Bounds on the charge gap of a C₈H₈ hydrocarbon with one triangle in the Pariser–Parr–Pople model

The molecule is C₈H₈, with the SMILES C=CC=C1C(=C)C1=C. Its eight carbons, numbered in that order, have one π orbital each, and the eight bonds are 1–2–3–4–5–6, 7–8, 4–7 and 5–7. The Hamiltonian is H = −t Σ hᵢⱼ + U Σ nᵢ↑nᵢ↓ + Σ Vᵢⱼ(nᵢ − 1)(nⱼ − 1), where hᵢⱼ = Σσ (c†ᵢσ cⱼσ + h.c.) hops along a bond. Here t = 2.4 eV and U = 11.13 eV. The geometry is idealized as flat, with bonds of 1.4 Å, regular rings, radial bonds from the rings and 120° angles in the chains; 1–2–3–4 and 2–3–4–7 are trans. The last sum has each pair of atoms once. At r Å apart, Vᵢⱼ is the Mataga–Nishimoto form U/(1 + Ur/14.4) rounded to 0.01 eV, which at the shortest distances gives 5.35 eV at 1.40 Å, 3.87 eV at 2.425 Å and 3.60 eV at 2.705 Å.

E(N) is the lowest energy of this finite lattice model with N π electrons and any spin. We bound Δ = E(9) + E(7) − 2E(8), the model's ionization energy less its electron affinity.

Bounds are rounded outwards (lower ones down, upper ones up). Differences and percentages come from the printed numbers.

The Hückel levels are −5.866, −3.461, −1.483, −1.000, 0.777, 2.759, 3.883 and 4.390 eV, so eight free electrons close a shell below a gap of 1.777 eV. Atom by atom, the frontier orbitals are (0.55, 0.23, −0.45, −0.42, 0.14, 0.34, 0.14, 0.34) at −1.000 eV and (0.45, −0.15, −0.41, 0.28, 0.16, −0.49, 0.16, −0.49) at 0.777 eV. The interaction alone is least for occupations such as 11111110, 11111111 and 21111111, with 7, 8 and 9 electrons.

energy | N = 7 | N = 8 | N = 9 | second difference
free electrons | −22.620 | −23.620 | −22.843 | 1.777
least interaction energy | 0 | 0 | 11.13 | 11.13
best determinant found (upper bounds) | −14.838 | −12.030 | −3.712 | 5.510
Lanczos vector (upper bounds) | −16.148 | −14.107 | −5.165 | 6.901

The Lanczos vectors have spins 1/2, 0 and 1/2. To prove Δ > 0, lower bounds on E(7) and E(9) must add up to more than 2×(−14.107) = −28.214 eV. For each N we minimize ⟨H⟩ over moments for which ⟨A†B⟩ is a positive semidefinite matrix and ⟨A†(Σnᵢ − N)⟩ = 0, and verify the dual solution in interval arithmetic. For N = 7 and 9 every multiplet has a member with total Sᶻ = ½, so that is fixed too. Rung 0 draws A and B from 1, cᵢσ, nᵢ, nᵢ↑nᵢ↓, cᵢ↑cᵢ↓ and the spins Sᵢ, and each later rung adds a family, all together with adjoints, spin-rotated images and i ↔ j.

rung | added | most moments | seconds | E(7) ≥ | E(8) ≥ | E(9) ≥ | Δ ≥ | Δ ≤
0 | – | 388 | 0.4 | −23.490 | −23.560 | −12.448 | −7.724 | 25.807
1 | nᵢ↓cᵢ↑ on the 8 atoms | 556 | 0.7 | −18.909 | −16.290 | −7.512 | 1.793 | 11.267
2 | c†c and cc on all 28 pairs (the D, Q and G conditions) | 3496 | 112 | −16.575 | −14.402 | −5.523 | 6.116 | 7.491
3 | Sᶻᵢcⱼ↑ + S⁻ᵢcⱼ↓ on the 8 bonds | 3884 | 135 | −16.527 | −14.340 | −5.495 | 6.192 | 7.367

Rung 1 is the first to prove Δ > 0. By the last, eight electrons are favoured over both 7 and 9 for every chemical potential between −14.107 + 16.527 = 2.420 and −5.495 + 14.107 = 8.612 eV. From rung 1 on, the interaction provably widens the free gap of 1.777 eV. Rung 2 shows that the determinants' 5.510 eV is too low. The last brackets on the three energies are 0.379, 0.233 and 0.330 eV wide, which makes that on Δ 1.175 eV wide, or 17% of the trial states' |Δ|.

Rung 1 gives these bounds when it is told less about the sector.

rung 1 with | E(7) ≥ | E(8) ≥ | E(9) ≥ | Δ ≥ | Δ ≤
no condition on Sᶻ | −19.099 | −16.290 | −7.787 | 1.328 | 11.267
only ⟨Σnᵢ⟩ = N | −19.101 | −16.291 | −7.788 | 1.325 | 11.269

These are some of the last rung's uncertified moments, with the trial states' in brackets.

moment | N = 7 | N = 8 | N = 9
⟨n₁⟩ | 0.846 (0.850) | 1.001 (1.002) | 1.166 (1.154)
⟨n₂⟩ | 0.907 (0.918) | 0.999 (1.000) | 1.073 (1.048)
⟨n₃⟩ | 0.904 (0.902) | 1.018 (1.015) | 1.172 (1.186)
⟨n₄⟩ | 0.803 (0.738) | 0.970 (0.977) | 1.072 (1.078)
⟨n₅⟩ | 0.893 (0.914) | 0.984 (0.982) | 1.047 (1.046)
⟨n₆⟩ | 0.882 (0.886) | 1.023 (1.021) | 1.209 (1.220)
⟨n₇⟩ | 0.889 (0.911) | 0.984 (0.982) | 1.047 (1.046)
Σ⟨nᵢ↑nᵢ↓⟩ | 0.716 (0.823) | 1.093 (1.135) | 1.799 (1.891)

For the plain Hubbard model on the same graph, in units of t, rung 2 gives:

model | E(7) | E(8) | E(9) | Δ ≥ | trial Δ | Δ ≤
Hubbard, U = 1t | [−8.100, −8.080] | [−8.035, −8.012] | [−7.155, −7.136] | 0.769 | 0.808 | 0.854
Hubbard, U = 2t | [−7.118, −7.031] | [−6.616, −6.527] | [−5.115, −5.040] | 0.821 | 0.983 | 1.161
Hubbard, U = 4t | [−5.913, −5.634] | [−4.719, −4.468] | [−1.816, −1.562] | 1.207 | 1.740 | 2.242